Casimir inequalities for the spin-(½, ½, 1) Heisenberg comb with two-spin teeth

Each cell n ∈ ℤ has spins aₙ, bₙ and cₙ of lengths ½, ½ and 1 (ħ = 1), and

H = Σₙ [2 aₙ·aₙ₊₁ + aₙ·bₙ + bₙ·cₙ].

Bound the ground-state energy per cell, e, in exact rationals by adding angular momenta.

Bounds and percentage ranges are rounded outwards (lower ends down, upper ends up). The gap and percentages come from the printed bounds.

Averaged over n, let x = ⟨aₙ·aₙ₊₁⟩, y = ⟨aₙ·bₙ⟩ and z = ⟨bₙ·cₙ⟩, so that e = 2x + y + z. A block here is two groups of spins, with one coupling inside each and one between them. The pairs in a group of total length A add up to [A(A + 1) − Σs(s + 1)]/2, and groups of lengths A ≥ B have a scalar product in [−B(A + 1), AB]. A block's lowest level is a linear inequality on the means, and a linear program combines these.

Single bonds give x ≥ −3/4, y ≥ −3/4 and z ≥ −1, so e ≥ −3/2 − 3/4 − 1 = −13/4 = −3.25.

Blocks of three spins:
- a₂·(a₁ + a₃) ≥ −½×(1 + 1), so x ≥ −1/2 (the last optimum had −3/4).
- b₁·(a₁ + c₁) ≥ −½×(3/2 + 1), so y + z ≥ −5/4 (was −7/4).
Then e = 2x + (y + z) ≥ −1 − 5/4 = −9/4 = −2.25. An optimal point is x = −1/2, y = −1/2, z = −3/4. Such blocks of four, five or six gain nothing in x, y and z alone.

All two-group blocks of up to six among seven consecutive spins (ordered a₁, b₁, c₁, a₂, …), with 15 unknowns, stay at −9/4.

From above, take products of blocks in which two groups at full length are coupled to their least total spin. The projection theorem gives the moments, and a bond between blocks has their product. Periods of 1, 2 and 3 cells were searched.
- Single spins, repeated every two cells: point a₁, c₁, b₂ up and b₁, a₂, c₂ down. Then x = −1/4, y = −1/4 and z = −1/2, so e ≤ −5/4 = −1.25.
- Pairs, repeated every two cells: couple a₁ with a₂ to a singlet, so that ⟨a₁·a₂⟩ = −3/4; couple c₁ with b₁ to total spin ½, pointing up, so that ⟨b₁·c₁⟩ = −1, ⟨cᶻ₁⟩ = 2/3 and ⟨bᶻ₁⟩ = −1/6; likewise c₂ with b₂, pointing up. Then x = (−3/4 + 0)/2 = −3/8, y = 0 and z = −1, so e ≤ −7/4 = −1.75.
- Up to five spins: nothing lower was found.

Numerically, locally translation-invariant density matrices on 9 spins certify e ≥ −2.075 (0.8 s for the best cluster tried), and a matrix-product state of bond dimension 32 certifies e ≤ −1.993 (2 s). The gap between the rational bounds −9/4 and −7/4 is 0.500, about 25% of |e| ≈ 1.993. By the numerical bounds, the rational lower bound's own error is 35 to 52% of that gap.

The matrix-product state has x = −0.418, y = −0.195 and z = −0.961 (uncertified). Its excess over −9/4, which includes its own error, is the sum of each inequality's slack times its multiplier:

inequality | slack | multiplier | product
x ≥ −1/2 | 0.082 | 2 | 0.164
y + z ≥ −5/4 | 0.094 | 1 | 0.094

These products, from the rounded means, add up to 0.258.